Proving the ground-state spin of a ligand-centred triangle of three spin-1 ions, with an extra electron as the crystal field varies

The cluster has eight orbitals and 11 electrons, with model parameters in eV:
- ions A, B and C: orbitals d₁ and d₂ at ε = −11; U = 8, J = 1
- ligand L: orbitals x and y at ε = 0; no interaction
Each atom has Σ εᵢnᵢ + U Σ nᵢ↑nᵢ↓, plus Kanamori's (U − 5J/2)nᵢnⱼ − 2J Sᵢ·Sⱼ + J(c†ᵢ↑c†ᵢ↓cⱼ↓cⱼ↑ + h.c.) for each pair of its orbitals. The hopping −t Σσ (c†ᵢσ cⱼσ + h.c.) has t = 1 for A(d₁)–L(x); t = −0.5 for B(d₁)–L(x) and C(d₁)–L(x); t = 0.87 for B(d₁)–L(y); t = −0.87 for C(d₁)–L(y).

Let H(λ) be this Hamiltonian with λ eV added to the levels of A(d₂), B(d₂) and C(d₂). E(S) is the finite model's lowest energy with 11 electrons and total spin S. Which spin is lowest at each point of 2 ≤ λ ≤ 5?

Lower bounds are rounded down, intervals where the spin is proved are rounded inwards, and those that contain a crossing outwards. Percentages come from the printed intervals.

Values on a grid prove nothing in between, but each E is a minimum of functions linear in λ, and so is concave. It therefore lies above the chord through any two lower bounds, between their points, and below the straight line ⟨H(λ)⟩ of any one trial state, whose slope is that state's occupation of the raised orbitals. The lower bounds below come from verified Cholesky factorizations (the numbers of multiplets are 1008 for S = 1/2 and 56 for S = 5/2; 2.0 s in all), and the lines from the lowest state at each point, rounded upwards.

λ | E(1/2) ≥ | line above E(1/2) | E(5/2) ≥ | line above E(5/2) | other spins ≥
2 | −42.7539 | −48.7538 + 3.0001λ | −42.8766 | −48.8765 + 3.0001λ | −42.8181
3 | −39.7539 | −48.7538 + 3.0001λ | −39.8766 | −48.8765 + 3.0001λ | −39.8181
3.2 | −39.1539 | −48.7538 + 3.0001λ | −39.2766 | −48.8765 + 3.0001λ | −39.2181
3.28 | −39.0323 | −42.6393 + 1.0998λ | −39.0366 | −48.8765 + 3.0001λ | −39.0362
3.3 | −39.0103 | −42.635 + 1.0985λ | −38.9766 | −48.8765 + 3.0001λ | −38.9952
5 | −37.2021 | −42.4082 + 1.0413λ | −33.8766 | −48.8765 + 3.0001λ | −35.5411

The lines above E(1/2) from λ = 3.3 and 5 meet at λ ≈ 3.965, at a height of −38.2794. The nearest rival chord, under the other spins, is at −37.6440 there and clears both ends too, so S = 1/2 on that whole interval. Between λ = 5 and 3.3, the chord under the other spins minus the line −42.4082 + 1.0413λ above E(1/2) goes from 1.6606 to −0.02329, which gives S = 1/2 from 5 down to 3.324. The points were chosen one at a time, each near the middle of a long stretch that was still open. Using every interval's chords and the lines from its two ends, they decide this much:

point added | proved | share of the range left open
2 and 5 | S = 5/2 on (2, 2.1); S = 1/2 on (3.81, 5) | 57%
3 | S = 5/2 on (2, 3.06); S = 1/2 on (3.49, 5) | 14%
3.2 | S = 5/2 on (2, 3.26); S = 1/2 on (3.35, 5) | 3.0%
3.3 | S = 5/2 on (2, 3.275); S = 1/2 on (3.287, 5) | 0.40%
3.28 | S = 5/2 on (2, 3.2799); S = 1/2 on (3.2845, 5) | 0.15%

The sextet and the doublet cross somewhere in 3.2799 ≤ λ ≤ 3.2845. At λ = 3.28 their lines' slopes are 3.0001 and 1.0998, so raising λ favours the doublet.